Lowest energy at 1 flux quantum per cell in a rectangular lattice with plane group pm

A spinless charge in the infinite plane has H = (−i∇ − A)² + V, with

V = −0.1 C₁ − 0.1 C₂ + 0.1 C₃
C₁ = sin y
C₂ = cos x
C₃ = cos x cos y

The coordinates are the phases bᵢ·r of the cell's reciprocal basis, so ∇² = ∂x² + 0.5∂y², with energies in units of ħ²b₁²/2m. Reciprocal vectors G = (h, j) have integer entries, and |G|² = h² + 0.5j². Lengths are in units of 1/b₁. The field B = curl A is uniform, and B times the cell's area is 2π × 1. Bound the bottom E₀ of the spectrum.

Bounds are rounded outwards (lower ones down, upper ones up) unless marked ≈, and the factors exp(−X/2) and √(1 − exp(−X)) below are rounded up. Percentages come from the printed numbers.

The cell's area is 4π²/√0.5, so B ≈ 0.1125395, and without V the Landau levels are (2n + 1)B. Term by term V ≥ −(0.1×1 + 0.1×1 + 0.1×1) = −0.3, and subdividing the cell proves V ≥ v = −0.242. Hence E₀ ≥ B + v ≥ −0.1295. By the diamagnetic inequality, E₀ is also at least its value with no field, which plane waves put above −0.0165. To mix the two, let K = (−i∇ − A)² ≥ B and write H = 0.7K + (0.3K + V). The bracket is at least the bottom of −0.3∇² + V, which plane waves put above −0.0506. So E₀ ≥ 0.7B − 0.0506 ≥ 0.0281, better than either.

Let P project on the lowest Landau level. It turns a wave exp(iG·r) into exp(−X/2) times a unitary, with X = |G|²/2B. These are the waves of V and V²:

wave | G² | sum of coefficients' sizes ≤ | X | exp(−X/2) ≤
C₁ | 0.5 | 1 | 2.221 | 0.330
C₂ | 1 | 1 | 4.443 | 0.109
C₃ | 1.5 | 1 | 6.664 | 0.036
C₄ = cos y | 0.5 | 1 | 2.22 | 0.330
C₅ = cos x sin y | 1.5 | 1 | 6.66 | 0.036
C₆ = cos 2y | 2 | 1 | 8.89 | 0.012
C₇ = cos x sin 2y | 3 | 1 | 13.3 | 0.002
C₈ = cos 2x | 4 | 1 | 17.8 | 0.001
C₉ = cos 2x cos y | 4.5 | 1 | 20.0 | 0.001
C₁₀ = cos 2x cos 2y | 6 | 1 | 26.7 | 0.001

So ‖PVP‖ ≤ 0.1×0.33 + 0.1×0.109 + 0.1×0.036 = 0.0475. Each wave leaks out of the level with amplitude √(1 − exp(−X)), so the squared coupling to higher levels is at most (0.1×0.945 + 0.1×0.995 + 0.1×1)² ≤ 0.0865. It's also at most ‖PV²P‖, and
V² = 0.0125 − 0.01 C₄ + 0.02 C₅ − 0.0025 C₆ − 0.01 C₇ + 0.0075 C₈ − 0.01 C₉ + 0.0025 C₁₀
makes that at most 0.0125 + 0.01×0.33 + 0.02×0.036 + 0.0025×0.012 + 0.01×0.002 + 0.0075×0.001 + 0.01×0.001 + 0.0025×0.001 ≤ 0.0166. The two blocks of H are at least B − 0.0475 ≥ 0.06503 and 3B + v ≥ 0.09561. The 2×2 matrix with that diagonal and squared coupling 0.0166 gives E₀ ≥ −0.0495, which is no improvement. From above, the level's Gaussian state damps each wave by exp(−X). Centred at (0, 1/2)π, where C₁ ≈ 1.000, C₂ ≈ 1.000 and C₃ ≈ 0, it gives E₀ ≤ 0.1006.

The unitaries for (1, 0) and (0, 1) commute up to exp(±2πi × 1), so they reduce to plain phases exp(iθ₁) and exp(iθ₂). Now let P keep N levels. At each θ, Ritz's method gives an upper bound. Any E < (2N + 1)B + v is a lower one if no eigenvalue falls below it on subtracting [PV²P − (PVP)²]/[(2N + 1)B + v − E] (Schur). The best state's energy is stationary in θ, so a grid of half-spacing δ misses it by at most ½Σ|V(G)|(|h| + |j|)²δ² ≈ 0.300δ², an allowance that the lower bounds include.

N | (2N + 1)B + v | E₀ ≥ | E₀ ≤ | width/(B − E₀) | allowance for θ | time
1 | 0.10 | −0.0292 | 0.0687 | 183% | 0.0010 | 0.9 s
2 | 0.32 | 0.0326 | 0.0686 | 67% | 0.0010 | 0.7 s
4 | 0.77 | 0.0542 | 0.0666 | 23% | 0.00011 | 0.8 s
8 | 1.67 | 0.05869 | 0.05963 | 1.8% | 1.3×10⁻⁵ | 1.0 s
32 | 7.07 | 0.058910 | 0.058924 | 0.026% | 1.3×10⁻⁵ | 1.9 s

So 0.058910 ≤ E₀ ≤ 0.058924, and the lattice lowers the energy by between 0.053615 and 0.053630. The lowest level's upper bound alone finds 82% of the proved 0.053615. At other fields:

flux quanta | B | E₀ | B − E₀
0 | 0 | [−0.0165, −0.0164] | [0.0164, 0.0165]
1 | 0.1125395 | [0.058910, 0.058924] | [0.053615, 0.053630]
2 | 0.22508 | [0.1503, 0.1506] | [0.0744, 0.0748]